The Hartree–Fock weight in 2,2′-bithiophene, from energy moments

2,2′-Bithiophene, C₈H₆S₂, has the SMILES c1csc(-c2cccs2)c1, whose order numbers its heavy atoms. It is held planar, with these (y, z) in Å and their images under (y, z) → (−y, −z): C1 (0.79, 2.93), C2 (−0.57, 3.13), S3 (−1.41, 1.66), C4 (0.02, 0.72), C6 (−1.13, −1.55). Hydrogens lie on the outer bisectors, with C–H = 1.09 Å. Ĥ is the Coulomb Hamiltonian of 8 of its 12 valence π electrons (78 electrons in all are frozen) in 8 orbitals: π₃² π₄² π₅² π₆² of Hartree–Fock (RHF) in 6-31G, and the 4 virtual π combinations closest to the STO-3G space. Its rounded integrals define a finite-basis problem, not the continuum one. Energies are in mEh, with totals counted from E(RHF) = −1101.212 Eh. The Fock levels are π₃ −384 (20% each on C2 and C8), π₄ −358 (26% each on S3 and S9), π₅ −350 (26% each on S3 and S9), π₆ −281 (18% each on C2 and C8), π₇ 145, π₈ 255 (18% each on C2 and C8), π₉ 324 (22% each on C1 and C7) and π₁₀ 384 (20% each on C4 and C5). Percentages are uncertified weights of orbitals on atoms and, below, of vectors in excitations i → a of the RHF determinant (only the largest are listed).

ψ is the lowest of 900 ¹Ag states (in C₂h), with energy E₀. Bound w = |⟨Φ|ψ⟩|², for the RHF determinant Φ, from its Lanczos coefficients a_k (diagonal) and b_k, which encode its energy moments, and a sharp floor under the second level. Bounds are rounded outwards. Widths are taken from the printed bounds; other table entries, intermediate steps and diagnostics use unrounded values.

As exceptions, (V/D)², the share of the variance and the share of the slack come from the printed numbers.

The second ¹Ag level (27% π₅ → π₇), rounded down, is β = 228. A verified Cholesky factorization of Ĥ − β plus a rank-one term proves that only ψ lies below it (this step needs the whole matrix, and is not timed below). So w is Φ's whole weight below 228. These are the heaviest excitations in ψ, each with the norm V and mean energy D of its part of ĤΦ, and the first-order weight (V/D)² (all uncertified):
excitation | coupling V | energy D | (V/D)² | weight in ψ
π₃ π₆ → π₇ π₈ | 70 | 817 | 0.0073 | 0.014
π₆² → π₇² | 46 | 469 | 0.0096 | 0.011
π₄ π₆ → π₇ π₉ | 50 | 789 | 0.0040 | 0.0052
π₃² → π₇² | 46 | 692 | 0.0044 | 0.0033
π₆² → π₈² | 44 | 714 | 0.0038 | 0.0033

Their V² make up 28% of the variance, b₁² = 219.04². With a₁ = 0, Cantelli's inequality gives w ≥ 228²/(228² + 219.04²) ≈ 0.520. Next, a₂ = 855.24, so the Ritz values are 427.62 ∓ √(427.62² + 219.04²) = −52.84 and 908.08. As E₀ is below the first, averaging (Ĥ − 908.08)² in Φ gives w ≤ (219.04² + 908.08²)/960.92² ≈ 0.946 (Gauss). For the other side, the pivots of the Lanczos matrix minus β start from d₁ = −228, with d₂ = 855.24 − 228 + 219.04²/228 = 837.7. Closing the chain with a* = β + b₂²/d₂ = 228 + 361.25²/837.7 = 383.8 makes β an eigenvalue, with the levels −74.4, 228 and 1085.4 (Gauss–Radau) and the lowest eigenvector (1, −0.3397, 0.2678). No spectrum with these moments has less weight below β (Chebyshev–Markov–Stieltjes), so w ≥ 1/(1 + 0.3397² + 0.2678²) ≈ 0.842.

Repeating this for 8 steps (4 ms to find a_k and b_k), the lowest levels also enclose E₀ (Lehmann, Ritz). The last column uses the uncertified w = 0.92085:
k | a_k | b_k | d_k | a* | E₀ ≥ | E₀ ≤ | w ≥ | w ≤ | width/(1 − w)
1 | 0 | 219 | −228 | 18 | −210.5 | 0 | 0.520 | 1 | 6.1
2 | 855 | 361 | 838 | 384 | −74.5 | −52.8 | 0.842 | 0.946 | 1.3
3 | 1330 | 587 | 946 | 592 | −62.6 | −58.5 | 0.903 | 0.930 | 0.34
4 | 1502 | 709 | 909 | 781 | −60.8 | −59.7 | 0.9155 | 0.9239 | 0.11
5 | 1820 | 731 | 1039 | 742 | −60.29 | −60.03 | 0.9194 | 0.9220 | 0.033
6 | 1777 | 900 | 1036 | 1010 | −60.190 | −60.110 | 0.92042 | 0.92132 | 0.011
7 | 1899 | 810 | 889 | 967 | −60.164 | −60.139 | 0.92071 | 0.92104 | 0.0042
8 | 1840 | 798 | 873 | 958 | −60.1563 | −60.1488 | 0.92081 | 0.92093 | 0.0015

At k = 3, 66% of the slack is in the lower bound, whose spectrum puts 0.043 at 228. The true second level has 0.0013, and the heaviest excited levels have 0.010 at 411 (22% π₆² → π₇²), 0.0055 at 512 (19% π₃ π₅ → π₇²) and 0.0047 at 547 (14% π₃² → π₇²), uncertified. Lowering β to 84 or −3 would leave w ≥ 0.850 or 0.611. Knowing E₀ = −60.15 would give Eckart's w ≥ 228/288.15 ≈ 0.791, and Gordon's w ≤ 1/(1 + (60.15/219.04)²) ≈ 0.930, and then [0.907, 0.923] at k = 2, [0.9183, 0.9215] at k = 3 and [0.92023, 0.92104] at k = 4.